An electron in a layer with an electric field: local-energy bounds

In effective atomic units, H = −½ d²/dz² + 0.02z acts in the 1D continuum region 0 < z < 6, with ψ = 0 on both walls. The electric force is 0.02, towards the left wall. Bound E, the lowest level, from both sides.

Bounds, including intermediate ones, are rounded outwards (lower ones down, upper ones up). Gaps and shortfalls come from the printed numbers.

Since 0.02z ≥ 0, and the lowest level without it is at least 0.137, E ≥ 0.1370.

Put z = 6x and write ψ = f(x). On 0 < x < 1,
  Hf = [−25f″ + 216x f]/1800.
The boundary conditions are f(0) = 0 and f(1) = 0. If f > 0 inside, E lies between the extremes of the local energy e = Hf/f (Barta). For e to stay finite, f needs f″(0) = 0 and f″(1) = 0.

Degree 4 allows:
  f = x(1 − x)(1 + x − x²) = x − 2x³ + x⁴,
  f′ = 1 − 6x² + 4x³,
  f″ = −12x + 12x²,
  1800·Hf = 300x − 84x² − 432x⁴ + 216x⁵,
  e = (25 + 18x + 18x² − 18x³)/(150 + 150x − 150x²).
Expand both polynomials in x^j(1 − x)^(3 − j):
j | numerator | denominator | ratio
0 | 25 | 150 | 0.167
1 | 93 | 600 | 0.155
2 | 129 | 600 | 0.215
3 | 43 | 150 | 0.287
The denominators are positive, so f has no other zero and e is a weighted mean of the ratios. Rows 1 and 3 prove 0.155 ≤ E ≤ 0.287.

Degree 7 does better:
  f = x(1 − x)(5 + 5x − 7x² − 3x³ + 6x⁴ − 2x⁵) = 5x − 12x³ + 4x⁴ + 9x⁵ − 8x⁶ + 2x⁷,
  f′ = 5 − 36x² + 16x³ + 45x⁴ − 48x⁵ + 14x⁶,
  f″ = −72x + 48x² + 180x³ − 240x⁴ + 84x⁵,
  1800·Hf = 1800x − 120x² − 4500x³ + 3408x⁴ − 1236x⁵ + 1944x⁶ − 1728x⁷ + 432x⁸,
  e = (150 + 140x − 235x² + 49x³ − 54x⁴ + 108x⁵ − 36x⁶)/(750 + 750x − 1050x² − 450x³ + 900x⁴ − 300x⁵).
Expand both polynomials in x^j(1 − x)^(6 − j):
j | numerator | denominator | ratio
0 | 150 | 750 | 0.2000
1 | 1040 | 5250 | 0.1981
2 | 2715 | 13950 | 0.1946
3 | 3509 | 17850 | 0.1966
4 | 2333 | 12000 | 0.1944
5 | 807 | 4200 | 0.1921
6 | 122 | 600 | 0.2033
Rows 5 and 6, rounded outwards, prove 0.1921 ≤ E ≤ 0.2034. Subdivision sharpens that to 0.1951 ≤ E ≤ 0.2034, with e least near x = 0.67.

The next level is Δ ≈ 0.413 higher. Polynomials fitted to flatten e about a numerical solution's energy, checked exactly, give:
degree | lower | upper | gap/Δ | seconds
6 | 0.190 | 0.203 | 0.031 | 0.009
8 | 0.19577 | 0.19611 | 8.2e-4 | 0.01
10 | 0.1959411 | 0.1959428 | 4.1e-6 | 0.01
12 | 0.195941871 | 0.195941951 | 1.9e-7 | 0.02

At E ≈ 0.1959 the eigenfunction's series begins x − 2.35x³ + 0.72x⁴ + 1.66x⁵, and f/5 begins x − 2.4x³ + 0.8x⁴ + 1.8x⁵. The printed f of degree 7 has ⟨z⟩ ≈ 2.884, against 2.887 for the eigenfunction (both uncertified). Its bounds are 0.020 Δ apart, while its mean energy is only 2.5e-6 Δ above E (from unrounded values). The comparison bound falls short of the best upper bound by 0.14 Δ (potential's minimum).

The lowest level of H + gz is concave in g, with slope ⟨z⟩. Local-energy bounds put it above 0.1988256 at g = 0.001, above 0.1930525 at g = −0.001 and below 0.1959420 at g = 0. The two chords give 2.8836 ≤ ⟨z⟩ ≤ 2.8895.